Raising a lower bound a few operators at a time: 8 electrons in 6 orbitals of glycolic acid

Glycolic acid (C₂H₄O₃, SMILES OCC(=O)O, with its heavy atoms numbered from the left). Its heavy atoms lie in the xy plane. Bond lengths in Å: C3–O4 1.20; C3–O5 1.33. We keep 8 electrons in 6 delocalized RHF/6-31G orbitals, named by their main parts, and freeze the other 32. Filled in the mean field: 1 = σ(C3–O5), 2 = pz(O5) + πz(C3–O4), 3 = p(O4), 4 = pz(O5) − πz(C3–O4). Empty: 5 = πz*(C3–O4), 6 = σ*(C3–O5).

Let a_p and b_p remove an up and a down electron from orbital p, and E_pq = a_p†a_q + b_p†b_q. Then H = Σ h_pq E_pq + ½ Σ (pq|rs) (E_pq E_rs − δ_qr E_ps) is defined by these rounded integrals, with h_pq = h_qp and (pq|rs) = (qp|rs) = (rs|pq). Any others are set to zero. That can drop small repulsion integrals, apart from their mean field, which we add to h. With that and the rounding, this H is only a model of the active space. Energies are in millihartree.
h11 = −4456, h22 = −3591, h33 = −3533, h44 = −3497, h55 = −3152, h66 = −3172, h13 = −80, h16 = 146, h24 = 2, h25 = 101, h36 = 31, h45 = −59
(11|11) = 819, (11|22) = 537, (11|33) = 322, (11|44) = 436, (11|55) = 467, (11|66) = 712, (22|22) = 482, (22|33) = 361, (22|44) = 444, (22|55) = 430, (22|66) = 508, (33|33) = 712, (33|44) = 482, (33|55) = 454, (33|66) = 356, (44|44) = 487, (44|55) = 438, (44|66) = 432, (55|55) = 547, (55|66) = 499, (66|66) = 684
(12|12) = 48, (13|13) = 26, (14|14) = 18, (15|15) = 19, (16|16) = 174, (24|24) = 185, (25|25) = 86, (26|26) = 22, (34|34) = 21, (36|36) = 35, (45|45) = 110, (46|46) = 13, (56|56) = 33
(11|13) = 79, (11|16) = −68, (11|24) = 134, (11|25) = 19, (11|36) = −68, (11|45) = −96, (22|13) = 30, (22|16) = −49, (22|24) = 78, (22|25) = −19, (22|36) = −26, (22|45) = −43, (33|13) = −59, (33|16) = 27, (33|24) = −153, (33|25) = −56, (33|36) = 87, (33|45) = 141, (44|16) = −35, (44|24) = −18, (44|25) = −59, (44|36) = 16, (44|45) = 47, (55|16) = 73, (55|24) = −68, (55|25) = 50, (66|13) = 50, (66|16) = −15, (66|24) = 82, (66|25) = 34, (66|36) = −51, (66|45) = −80
(12|14) = 24, (12|46) = −20, (12|56) = 30, (13|16) = −39, (13|24) = 55, (13|36) = −24, (13|45) = −35, (14|26) = −14, (14|46) = −12, (15|26) = 17, (15|56) = 19, (16|24) = −100, (16|25) = 75, (16|36) = 28, (16|45) = 21, (24|25) = −22, (24|36) = −57, (24|45) = −110, (25|36) = −13, (25|45) = −43, (34|35) = 13, (36|45) = 50, (46|56) = −12

E₀ is the lowest energy of this finite-basis H for 8 electrons with total spin 0. ⟨H⟩ is linear in the moments γ_pq = ⟨E_pq⟩ and Γ(pq|rs) = ⟨E_pq E_rs⟩ − δ_qr γ_ps, the spin-free one- and two-electron reduced density matrices (RDMs). As H is real, we can take the state to be real, with γ_pq = γ_qp and Γ(pq|rs) = Γ(rs|pq) = Γ(qp|sr). Minimizing ⟨H⟩ over all values of the moments that meet a chosen set of necessary conditions is a semidefinite program, and gives a lower bound (the variational 2-RDM method, or bootstrap).

Our operators are the excitations E_pq, the triplet excitations M_pq = √6 b_p†a_q, the singlet pairs S_pq = b_q a_p + b_p a_q, the triplet pairs T_pq = √6 a_q a_p, the hole pairs S† and T†, and c_p = √2 a_p and c†. The square roots only clear fractions. Averaging a state over all directions of its spin leaves γ and Γ unchanged, so we always do so, for trial states too. Then γ and Γ determine the averages of our operators' products. Normal ordering gives
⟨E_pq†E_rs⟩ = δ_pr γ_qs + Γ(qp|rs)
⟨M_pq†M_rs⟩ = 3δ_pr γ_qs − Γ(qp|rs) − 2Γ(qs|rp)
⟨S_pq†S_rs⟩ = Γ(pr|qs) + Γ(ps|qr)

The N-representability conditions that we impose are:
- Sum rules, two for the number of electrons and one for the total spin: Σ γ_pp = 8, Σ_r Γ(pq|rr) = 7γ_pq and Σ_r Γ(pr|rq) = −2γ_pq.
- Box bounds: 0 ≤ γ_pp ≤ 2, 0 ≤ Γ(pp|qq) ≤ 4, and any other γ is within ±1 and Γ within ±2.
- ⟨A†A⟩ ≥ 0 for each single operator A above.
- The square O†O has ⟨O†O⟩ ≥ 0 for every real combination O of the operators in a chosen basis, so that their moment matrix ⟨A†B⟩ is positive semidefinite. It has a block for each type of operator, and the constant 1 counts as type E. Complete blocks give the P (S, T), Q (S†, T†) and G (E, M) conditions.

This H is small enough to diagonalize, so we do that first. To make a trial state, we take the main kets of the exact lowest state, and optimize and round their amplitudes. This trial state, which we don't normalize, gives an upper bound. In its kets, pq creates the singlet pair a_p†b_q† + a_q†b_p†, and pp creates a_p†b_p†.
ψ = 500|11 22 33 44⟩ − 58|11 22 33 55⟩ − 33|11 33 44 55⟩ − 33|22 33 44 66⟩ − 25|11 24 33 55⟩ + 19|11 25 33 44⟩ − 17|11 22 36 45⟩ − 12|16 25 33 44⟩ − 7|11 22 33 45⟩ − 7|11 22 44 66⟩ + 7|13 22 44 66⟩ − 6|11 22 36 44⟩ − 6|11 22 36 55⟩ − 6|11 33 44 66⟩ + 6|12 33 44 56⟩ − 5|16 22 33 45⟩ − 4|11 24 36 55⟩ + 4|16 22 33 55⟩ − 4|22 33 44 55⟩ + 3|22 33 45 66⟩ + 3|22 33 55 66⟩ + 3|33 44 55 66⟩ + 2|11 25 36 44⟩ − 2|16 24 33 55⟩ + 2|24 33 55 66⟩
Its energy is U ≈ −17974.479, and its correlation energy, counted from its first ket, is 52. The orbitals hold 1.99, 1.98, 1.99, 1.96, 0.06 and 0.02 electrons. By the gap we mean U minus the lower bound, and by a gain or loss a rise or fall of the lower bound. We also solve with complete blocks beforehand, and use that bound and E₀ to judge our progress and decide when to stop.

We start with these operators in the basis:
Complete blocks: S†, T†
The bound is then −18135.7.

At each step we look for single operators or small groups that would rule out the current minimizer, and shortlist them, mainly by cheap estimates that use ψ. We try each candidate by solving again, and keep the one that raises the bound most per operator. Those that we show or work through are picked afterwards: the winner, and a sample that favours large gains and violations. Choices are made before rounding, and ties or very near ties are broken arbitrarily. Gains, losses and computed bounds follow from the rounded gaps, so a very small gain or loss shows as zero. Moments, matrix entries, weights and other diagnostics are each rounded from unrounded values, so they can disagree in the last digits, or show as zero when small. Numbers are computed in floating point unless they are called proved. Proved bounds are rounded outwards, and the windows between them come from the printed numbers, as do percentages. By the minimizer we mean the optimal moments, taken near their analytic centre if they aren't unique.

The dual solution is a certificate: it writes ⟨H⟩ as the bound plus nonnegative terms, such as weighted squares. A term's slack is its value in ψ, so the slacks add up to the gap and show where the bound, or ψ, falls short. In a tight certificate, an operator's square can therefore have a large weight only if the operator nearly annihilates ψ. A certificate's split into squares isn't unique, so squares that we quote in different places can come from different splits.

Step 1. The gap is 161.2. We try 12 candidates, and show 6.
(a) The minimizer has Γ(45|66) = 0.22 (0.00 in ψ; coefficient −160 in ⟨H⟩, counting every term with this moment) and Γ(46|65) = 0.21 (0.00 in ψ; coefficient −24 in ⟨H⟩). For A = S56, B = S46 and C = S15,
⟨A†A⟩ = Γ(55|66) + Γ(56|65) = 0.08
⟨A†B⟩ = Γ(45|66) + Γ(46|65) = 0.42, ⟨B†B⟩ = Γ(44|66) + Γ(46|64) = 0.09
⟨A†C⟩ = Γ(15|56) + Γ(16|55) = −0.24, ⟨B†C⟩ = Γ(14|56) + Γ(16|54) = −0.06, ⟨C†C⟩ = Γ(11|55) + Γ(15|51) = 0.13
So O = A − 0.9B + 0.4C has ⟨O†O⟩ = −0.73, against 0.023 in ψ.
Adding S15, S46 and S56 gains 26.6.
(b) The minimizer has Γ(56|56) = −1.82 (0.00 in ψ; coefficient 33 in ⟨H⟩), Γ(55|55) = 0.02 and Γ(66|66) = 0.01. For O = S55 + S66,
⟨O†O⟩ = 2Γ(55|55) + 2Γ(66|66) + 4Γ(56|56) = 0.04 + 0.02 − 7.28 = −7.22, against 0.12 in ψ.
Adding S55 and S66 gains 54.6.
(c) The minimizer has Γ(56|56) = −1.82 (0.00 in ψ; coefficient 33 in ⟨H⟩). For A = M56 and B = M65,
⟨A†A⟩ = 3γ66 − 2Γ(55|66) − Γ(56|65) = 0
⟨A†B⟩ = −3Γ(56|56) = 5.45, ⟨B†B⟩ = 3γ55 − 2Γ(55|66) − Γ(56|65) = 0.15
So O = A − B has ⟨O†O⟩ = −11, against 0.2 in ψ.
Adding M56 and M65 gains 55.0.
Gains from other candidates: E56 and E65 → 54.0; M46 and M56 → 18.2; S46 and S56 → 17.4.
We keep M56 and M65. Since M65 takes an electron from the nearly empty πz*(C3–O4), it nearly annihilates ψ, and its square averages to only 0.15 there. The new certificate has M65 in the square of M56 − 0.2 M65, with weight 26, and its cross terms with M65 supply 31 of the coefficient 33 of Γ(56|56) in ⟨H⟩.

If a square averages to −v at the minimizer, forcing it up to zero should raise the bound by about kv²/2, where k is its stiffness. A new operator often gains more than that, since it allows other squares too. One extra solve gives the stiffness of every square: 1/k = gᵀ(∇²Φ)⁻¹g, where g is the gradient of that average with respect to the independent moments, and Φ = −μ Σ log det is the interior-point solver's barrier, summed over the blocks and scalar inequalities, at the central path's point with μ = gap/200. These estimates can be a poor guide, so we leave them out of a step's table, or its set of worked examples, if that has an estimate far above the gap.

Step 2. The gap is 106.2. We try 21 candidates, and show 10.
Terms with most slack, taking at most one from each block: the square of S15† + 0.79 S12† − 0.77 S46† + 0.5 S56† + … with weight 69 has 28; the square of T12† + 0.75 T34† + 0.41 T14† + 0.29 T15† + … with weight 115 has 27.
(a) The minimizer has Γ(45|66) = 0.22 (0.00 in ψ; coefficient −160 in ⟨H⟩), Γ(46|65) = 0.21 (0.00 in ψ; coefficient −24 in ⟨H⟩), Γ(55|66) = 0.15 (0.01 in ψ), γ66 = 0.08, Γ(44|66) = 0.11, Γ(46|64) = 0.00 and Γ(56|65) = −0.06. For O = M46 + M56,
⟨O†O⟩ = [3γ66 − 2Γ(44|66) − Γ(46|64)] + [3γ66 − 2Γ(55|66) − Γ(56|65)] − 2[2Γ(45|66) + Γ(46|65)] = 0.02 + 0.00 − 1.30 = −1.28, against 0.05 in ψ.
Adding M46 would give the enlarged matrix the lowest eigenvalue −0.66, whose eigenvector's square has stiffness 100, which suggests a gain of 22. It gains 17.6.
(b) The minimizer has Γ(45|66) = 0.22 (0.00 in ψ; coefficient −160 in ⟨H⟩) and Γ(46|65) = 0.21 (0.00 in ψ; coefficient −24 in ⟨H⟩). For A = S56, B = S46 and C = S35,
⟨A†A⟩ = Γ(55|66) + Γ(56|65) = 0.08
⟨A†B⟩ = Γ(45|66) + Γ(46|65) = 0.43, ⟨B†B⟩ = Γ(44|66) + Γ(46|64) = 0.11
⟨A†C⟩ = Γ(35|56) + Γ(36|55) = −0.30, ⟨B†C⟩ = Γ(34|56) + Γ(36|54) = −0.06, ⟨C†C⟩ = Γ(33|55) + Γ(35|53) = 0.12
So O = A − 0.8B + 0.5C has ⟨O†O⟩ = −0.76, against 0.029 in ψ.
Adding S35, S46 and S56 would give eigenvalue −0.40 and stiffness 500, so we expect 40. They gain 21.5.
(c) The minimizer has Γ(36|55) = −0.15 (0.01 in ψ; coefficient 0 in ⟨H⟩), Γ(35|56) = −0.15 (−0.01 in ψ; coefficient 0 in ⟨H⟩), γ55 = 0.14, Γ(33|55) = 0.21 and Γ(35|53) = −0.09. For O = M35 − 0.9 M65,
⟨O†O⟩ = [3γ55 − 2Γ(33|55) − Γ(35|53)] + 0.81[3γ55 − 2Γ(55|66) − Γ(56|65)] + 1.8[Γ(35|56) + 2Γ(36|55)] = 0.09 + 0.15 − 0.81 = −0.57, against 0.16 in ψ.
Adding M35 would give eigenvalue −0.32 and stiffness 49, so we expect 2.5. It gains 3.9.
Gains from other candidates: E46, E53 and E56 → 24.3; M14 → 0.3; M15 → 4.3; M41 → 1.3; M43 → 1.0; M51 → 1.3; S46 and S56 → 15.9.
We keep M46, which moves an electron from σ*(C3–O5) to pz(O5) − πz(C3–O4) and flips its spin. Since M46 takes an electron from the nearly empty σ*(C3–O5), it nearly annihilates ψ, and its square averages to only 0.0094 there. The new certificate has M46 in the square of M56 + 0.87 M46 + 0.13 M65, with weight 32, and its cross terms with M46 supply −113 of the coefficient −160 of Γ(45|66) in ⟨H⟩.

Step 3. The gap is 88.6. We try 21 candidates, and show 6.
Slack in each block or other part of the certificate, leaving out any that rounds to zero: single operators 3, M 3, S† 48, T† 35.
(a) The minimizer has Γ(36|55) = −0.16 (0.01 in ψ; coefficient 0 in ⟨H⟩) and Γ(16|55) = −0.15 (−0.01 in ψ; coefficient 146 in ⟨H⟩). For A = S56, B = S35 and C = S15,
⟨A†A⟩ = Γ(55|66) + Γ(56|65) = 0.05
⟨A†B⟩ = Γ(35|56) + Γ(36|55) = −0.27, ⟨B†B⟩ = Γ(33|55) + Γ(35|53) = 0.09
⟨A†C⟩ = Γ(15|56) + Γ(16|55) = −0.23, ⟨B†C⟩ = Γ(13|55) + Γ(15|53) = 0.01, ⟨C†C⟩ = Γ(11|55) + Γ(15|51) = 0.12
So O = A + 0.7B + 0.6C has ⟨O†O⟩ = −0.51, against 0.056 in ψ.
Adding S15, S35 and S56 would give eigenvalue −0.28 and stiffness 400, so we expect 16. They gain 13.9.
(b) The minimizer has Γ(16|55) = −0.15 (−0.01 in ψ; coefficient 146 in ⟨H⟩), Γ(55|66) = 0.13 (0.01 in ψ), γ55 = 0.119, Γ(11|55) = 0.18, Γ(15|51) = −0.05, Γ(15|56) = −0.07 and Γ(56|65) = −0.08. For O = M15 − 0.9 M65,
⟨O†O⟩ = [3γ55 − 2Γ(11|55) − Γ(15|51)] + 0.81[3γ55 − 2Γ(55|66) − Γ(56|65)] + 1.8[Γ(15|56) + 2Γ(16|55)] = 0.05 + 0.14 − 0.67 = −0.48, against 0.12 in ψ.
Adding M15 would give eigenvalue −0.29 and stiffness 120, so we expect 5.0. It gains 7.4.
Gains from other candidates: M16, M36 and M66 → 16.4; M26 → 2.0; M35 → 5.2; M53 → 1.4.
We keep M15, which moves an electron from πz*(C3–O4) to σ(C3–O5) and flips its spin.

Step 4. The gap is 81.2. We try 20 candidates.
The off-diagonal moments that lower the minimizer's energy most, relative to ψ, are Γ(11|45) = 0.25 (−0.03 in ψ; coefficient −192 in ⟨H⟩), Γ(16|25) = −0.46 (−0.12 in ψ; coefficient 150 in ⟨H⟩), Γ(36|45) = −0.40 (−0.13 in ψ; coefficient 100 in ⟨H⟩) and Γ(16|16) = −0.28 (−0.13 in ψ; coefficient 174 in ⟨H⟩).
As a check, we then solve for each operator not yet in block M, with these gains: M11 → 0.0; M12 → 0.4; M13 → 0.0; M14 → 0.0; M16 → 0.0; M21 → 0.2; M22 → 0.0; M23 → 0.1; M24 → 0.0; M25 → 0.0; M26 → 1.4; M31 → 0.0; M32 → 0.1; M33 → 0.0; M34 → 0.0; M35 → 6.1; M36 → 0.0; M41 → 0.2; M42 → 0.0; M43 → 0.2; M44 → 0.0; M45 → 0.0; M51 → 1.7; M52 → 0.0; M53 → 1.4; M54 → 0.0; M55 → 0.0; M61 → 0.0; M62 → 1.4; M63 → 0.0; M64 → 0.1; M66 → 0.0.
The best of these is also the best of our candidates. We keep M35, which moves an electron from πz*(C3–O4) to p(O4) and flips its spin.

Step 5. The gap is 75.1. We try 18 candidates, and show 5.
Gains from some candidates: E16 and E52 → 6.3; E36, E45, E54 and E63 → 14.1; M25, M36 and M66 → 5.9; M25 and M55 → 2.4; M26 → 1.4.
A larger group can help where its members can't. So when progress is slow, we may also add many of a block's operators at once, and repeatedly drop those that the certificate needs least. Of the groups along the way that are small enough for one step (never over 14) and keep over 15% of the gain that the pruning starts with, we take the one that gains most per operator. Blocks that are hardly violated or lack fewer than four operators are left out. A dash means that the operators added gain too little to be worth pruning, or that pruning left no such group.
block | lowest eigenvalue if complete | missing operators | gain from all | group left by pruning | its gain | per operator
E | −0.37 | 37 | 71.3 | E16, E36, E45, E52, E54, E61, E66 | 50.0 | 7.1
M | −0.50 | 31 | 12.2 | M36, M66 | 4.0 | 2.0
S | −0.18 | 21 | 8.8 | – | – | –
We keep E16, E36, E45, E52, E54, E61 and E66.

Step 6. The gap is 25.11. We try 30 candidates, and show 8.
Terms with most slack: the square of E16 + 0.63 E36 + 0.48 E45 − 0.38 E66 + … with weight 196 has 6; the square of S25† + 0.96 S22† + 0.73 S11† − 0.57 S45† + … with weight 53 has 2.8.
(a) The minimizer has Γ(46|65) = 0.032 (0.000 in ψ; coefficient −24 in ⟨H⟩), Γ(45|66) = 0.026 (0.001 in ψ; coefficient −160 in ⟨H⟩), Γ(56|65) = −0.05 (0.00 in ψ; coefficient 33 in ⟨H⟩), Γ(44|66) = 0.05, Γ(46|64) = −0.04 and Γ(55|66) = 0.05. For O = S56 − 0.9 S46,
⟨O†O⟩ = [Γ(55|66) + Γ(56|65)] + 0.81[Γ(44|66) + Γ(46|64)] − 1.8[Γ(45|66) + Γ(46|65)] = 0.000 + 0.008 − 0.104 = −0.096, against 0.020 in ψ.
Adding S46 and S56 would give eigenvalue −0.055 and stiffness 750, so we expect 1.1. They gain 1.21.
(b) The minimizer has Γ(25|55) = −0.059 (−0.01 in ψ; coefficient 100 in ⟨H⟩), γ55 = 0.080, Γ(22|55) = 0.12, Γ(25|52) = −0.04 and Γ(55|55) = 0.06. For O = M25 − M55,
⟨O†O⟩ = [3γ55 − 2Γ(22|55) − Γ(25|52)] + [3γ55 − 3Γ(55|55)] + 6Γ(25|55) = 0.04 + 0.06 − 0.35 = −0.25, against 0.033 in ψ.
Adding M25 and M55 would give eigenvalue −0.13 and stiffness 51, so we expect 0.43. They gain 0.77, though neither helps alone.
(c) The minimizer has Γ(36|45) = −0.24 (−0.13 in ψ; coefficient 100 in ⟨H⟩). For A = E45, B = E36, C = E54 and D = E63,
⟨A†A⟩ = γ55 + Γ(45|54) = 0.067
⟨A†B⟩ = Γ(36|54) = 0.0214, ⟨B†B⟩ = γ66 + Γ(36|63) = 0.051
⟨A†C⟩ = Γ(45|45) = −0.255, ⟨B†C⟩ = Γ(36|45) = −0.241, ⟨C†C⟩ = γ44 + Γ(45|54) = 1.94
⟨A†D⟩ = Γ(36|45) = −0.241, ⟨B†D⟩ = Γ(36|36) = −0.104, ⟨C†D⟩ = Γ(36|54) = 0.02, ⟨D†D⟩ = γ33 + Γ(36|63) = 1.98
So O = A + 0.8B + 0.2C + 0.16D has ⟨O†O⟩ = −0.019, against 0.031 in ψ.
Adding E63 would give eigenvalue −0.026 and stiffness 7700, so we expect 2.6. It gains 3.91.
Gains from other candidates: E11 and E25 → 6.30; E25 and E44 → 6.52; E31 → 0.78; E42 → 0.66; M25, M55 and M66 → 0.96.
We keep E63, which moves an electron from p(O4) to σ*(C3–O5).

Step 7. The gap is 21.20. We try 31 candidates, and show 7.
Slack by part: single operators 0.7, E 5.7, M 2.0, S† 8.4, T† 4.4.
Off the diagonal, the energy is lowered most by Γ(33|45) = −0.11 (−0.04 in ψ; coefficient 282 in ⟨H⟩), Γ(16|22) = 0.14 (−0.01 in ψ; coefficient −98 in ⟨H⟩), Γ(16|25) = −0.19 (−0.12 in ψ; coefficient 150 in ⟨H⟩) and Γ(16|44) = 0.15 (−0.01 in ψ; coefficient −70 in ⟨H⟩).
add | lowest eigenvector of the enlarged matrix | eigenvalue −v | eigenvector's square in ψ | k | kv²/2 | gain
E22, E25, E55 | 0.7 E25 + 0.6 E16 + 0.4 E55 − 0.2 E66 + … | −0.094 | 0.028 | 410 | 1.8 | 8.91
E25 | 0.7 E25 + 0.6 E16 − 0.2 E66 − 0.1 E45 + … | −0.046 | 0.016 | 1100 | 1.2 | 3.15
E33 | 0.6 E45 − 0.6 E16 + 0.6 E36 + 0.06 E33 + … | −0.017 | 0.016 | 4000 | 0.58 | 1.12
E46, E56, E65 | 0.7 E46 − 0.6 E56 − 0.5 E65 | −0.060 | 0.021 | 1000 | 1.8 | 1.87
E55 | 0.7 E16 + 0.4 E55 + 0.4 E45 − 0.3 E66 + … | −0.030 | 0.029 | 1500 | 0.68 | 1.78
M25, M55 | 0.7 M25 − 0.7 M55 | −0.12 | 0.017 | 49 | 0.35 | 0.56
S46, S56 | 0.7 S46 − 0.7 S56 | −0.052 | 0.012 | 870 | 1.2 | 1.16
We keep E25, which moves an electron from πz*(C3–O4) to pz(O5) + πz(C3–O4).

Step 8. The gap is 18.05. We try 29 candidates, and show 10.
Terms with most slack: the square of E16 + 0.48 E45 + 0.47 E36 − 0.32 E66 + … with weight 240 has 3.7; the square of S25† − 0.65 S45† + 0.6 S11† + 0.5 S22† + … with weight 60 has 2.6; the square of T14† + 0.65 T12† − 0.58 T15† − 0.44 T23† + … with weight 90 has 2.1.
add | eigenvector | −v | in ψ | k | kv²/2 | gain
1 | 0.6 E25 − 0.5 E45 + 0.4 E16 − 0.2 + … | −0.033 | 0.020 | 3500 | 1.9 | 3.59
E11 | 0.6 E25 − 0.5 E45 + 0.5 E16 − 0.09 E11 + … | −0.033 | 0.022 | 3500 | 1.9 | 3.61
E33 | 0.6 E25 − 0.5 E45 + 0.4 E16 − 0.1 E33 + … | −0.035 | 0.022 | 3100 | 1.9 | 3.78
E44 | 0.6 E25 − 0.5 E45 + 0.5 E16 − 0.1 E44 + … | −0.037 | 0.023 | 3000 | 2.1 | 3.94
E46, E56, E65 | 0.7 E46 − 0.6 E56 − 0.4 E65 | −0.055 | 0.020 | 1100 | 1.7 | 1.40
M41 | 0.7 M46 + 0.5 M65 − 0.4 M15 + 0.2 M41 + … | −0.0053 | 0.047 | 1900 | 0.03 | 0.09
M51 | 0.9 M56 − 0.4 M65 + 0.2 M46 − 0.04 M51 + … | −0.0084 | 0.065 | 3700 | 0.13 | 0.17
M53 | 0.6 M65 + 0.6 M46 − 0.4 M56 − 0.04 M53 + … | −0.0088 | 0.074 | 1100 | 0.04 | 0.10
S15, S46, S56 | 0.7 S56 − 0.7 S46 + 0.2 S15 | −0.050 | 0.011 | 940 | 1.2 | 0.94
S46, S56 | 0.7 S46 − 0.7 S56 | −0.045 | 0.012 | 910 | 0.92 | 0.83
We keep E44, which counts the electrons in pz(O5) − πz(C3–O4). The new certificate has E44 in the square of E16 + 0.7 E25 − 0.58 E45 + 0.11 E61 − 0.05 E44 + …, with weight 146, and its cross terms with E44 supply −17 of the coefficient −70 of Γ(16|44) in ⟨H⟩.

Step 9. The gap is 14.11. We try 29 candidates, and show 10.
Off the diagonal, the energy is lowered most by Γ(11|45) = 0.01 (−0.03 in ψ; coefficient −192 in ⟨H⟩), Γ(16|16) = −0.18 (−0.13 in ψ; coefficient 174 in ⟨H⟩) and Γ(25|44) = 0.18 (0.13 in ψ; coefficient −118 in ⟨H⟩).
add | eigenvector | −v | in ψ | k | kv²/2 | gain
1 | 0.7 E16 + 0.4 E25 − 0.3 E66 + 0.4 + … | −0.0041 | 0.0086 | 27000 | 0.23 | 0.62
E24 | 0.5 E16 + 0.5 E36 + 0.4 E45 − 0.4 E24 + … | −0.010 | 0.0093 | 15000 | 0.75 | 1.68
E24, E42, E55 | 0.4 E25 + 0.4 E16 + 0.4 E55 − 0.3 E66 + … | −0.046 | 0.015 | 1500 | 1.6 | 6.63
E31 | 0.6 E36 − 0.4 E31 + 0.4 E25 − 0.3 E66 + … | −0.0050 | 0.0087 | 18000 | 0.23 | 0.73
E42 | 0.6 E36 + 0.4 E16 + 0.4 E45 − 0.4 E42 + … | −0.011 | 0.011 | 15000 | 0.91 | 1.58
E46, E56, E65 | 0.7 E46 − 0.6 E56 − 0.4 E65 | −0.049 | 0.019 | 1200 | 1.4 | 1.21
E55 | 0.6 E25 + 0.5 E16 + 0.4 E55 − 0.3 E66 + … | −0.030 | 0.025 | 1200 | 0.54 | 1.93
M23 | 0.6 M65 − 0.6 M56 + 0.5 M46 + 0.2 M23 + … | −0.0040 | 0.073 | 1300 | 0.01 | 0.04
M26 | 0.6 M26 + 0.6 M56 − 0.5 M65 − 0.2 M46 + … | −0.10 | 0.058 | 39 | 0.20 | 0.44
S46, S56 | 0.7 S46 − 0.7 S56 | −0.039 | 0.012 | 990 | 0.75 | 0.68
We keep E24, E42 and E55. The new certificate has E55 in the square of E16 + 0.31 E25 + 0.27 E45 + 0.15 E55 + 0.11 E61 + …, with weight 450, and its cross terms with E55 supply all of the coefficient 146 of Γ(16|55) in ⟨H⟩.

Step 10. The gap is 7.48. We try 25 candidates, and show 9.
Terms with most slack: the square of M56 − 0.6 M65 − 0.35 M15 − 0.25 M46 + … with weight 10 has 1.1; the square of S11† + 0.73 S22† + 0.59 S44† + 0.32 S33† + … with weight 69 has 1.1.
Off the diagonal, the energy is lowered most by Γ(16|16) = −0.17 (−0.13 in ψ; coefficient 174 in ⟨H⟩), Γ(33|45) = −0.052 (−0.040 in ψ; coefficient 282 in ⟨H⟩), Γ(36|45) = −0.148 (−0.129 in ψ; coefficient 100 in ⟨H⟩) and Γ(45|66) = 0.012 (0.001 in ψ; coefficient −160 in ⟨H⟩).
add | eigenvector | −v | in ψ | k | kv²/2 | gain
1 | 0.7 E16 − 0.4 E36 − 0.4 E45 + 0.4 + … | −0.0013 | 0.0010 | 79000 | 0.07 | 0.13
E11 | 0.7 E45 + 0.4 E36 − 0.3 E66 − 0.2 E11 + … | −0.0032 | 0.0016 | 28000 | 0.14 | 0.33
E22 | 0.7 E16 − 0.6 E36 − 0.3 E45 + 0.1 E22 + … | −0.0010 | 0.0012 | 47000 | 0.02 | 0.07
M14 | 0.6 M56 − 0.6 M46 − 0.5 M65 − 0.1 M14 + … | −0.00063 | 0.069 | 4900 | <0.01 | 0.00
M21 | 0.8 M56 − 0.5 M65 − 0.3 M46 + 0.2 M21 + … | −0.0024 | 0.069 | 4800 | 0.01 | 0.03
M26 | 0.7 M26 − 0.5 M65 + 0.4 M56 − 0.3 M46 + … | −0.037 | 0.048 | 40 | 0.03 | 0.05
M34 | 0.6 M56 − 0.6 M34 − 0.5 M65 − 0.3 M46 + … | −0.021 | 0.044 | 710 | 0.16 | 0.22
M43 | 0.7 M56 − 0.5 M65 − 0.4 M46 + 0.3 M43 + … | −0.014 | 0.061 | 2100 | 0.21 | 0.21
S45, S55, S66 | 0.8 S66 − 0.5 S45 + 0.3 S55 | −0.023 | 0.028 | 2500 | 0.66 | 0.35
We keep E11, which counts the electrons in σ(C3–O5).

With 19 operators added, the bound is −17981.63 and the gap is 7.15. We stop here to keep the program small.

To judge what completing one block would gain, we can add up kv²/2 over the negative eigenvectors that it would have at the last minimizer:
block | lowest eigenvalue | Σ kv²/2 | gain
E | −0.040 | 1.5 | 3.31
M | −0.083 | 1.5 | 3.22
S | −0.10 | 1.1 | 2.08
T | 0.014 | 0 | 0.00
Completing every block, which gives all of P, Q and G, would leave a gap of 1.801. Adding the T1 and T2 conditions as well, ⟨O†O + OO†⟩ ≥ 0 for every cubic O, would leave 0.468.

The sum-of-squares certificate for the conditions that we chose, rounded to rational numbers and verified in exact arithmetic, proves E₀ ≥ −17981.63. These are some of its main squares:
weight | operator | slack
487 | E16 + 0.34 E25 − 0.18 E24 + 0.15 E45 + … | 0.5
274 | S24† − 0.25 S45† + 0.1 S22† − 0.06 S16† + … | 0.03
199 | S11† − 0.21 S16† + 0.13 S13† − 0.1 S36† + … | 0.4
144 | E45 + 0.65 E36 − 0.48 E25 − 0.26 E66 + … | 0.5
124 | S22† + 0.32 S44† − 0.19 S25† + 0.11 S55† + … | 0.4
71 | T15† + 0.89 T26† + 0.44 T46† − 0.41 T14† + … | 0.3
To see why S22† and S55† go together, note that S22†|11 33 44 55⟩ = S55†|11 22 33 44⟩. These kets have amplitudes −33 and 500 in ψ, so they cancel in S22† + 0.066 S55†. Its square averages to 0.00058 in ψ, against 0.017 for S22† alone.

With the trial state, we have proved −17981.63 ≤ E₀ ≤ −17974.47, a window of 7.16, or 14% of ψ's correlation energy. Our earlier diagonalization gave E₀ ≈ −17974.91, so the lower bound is off by 6.72 and the upper by 0.44.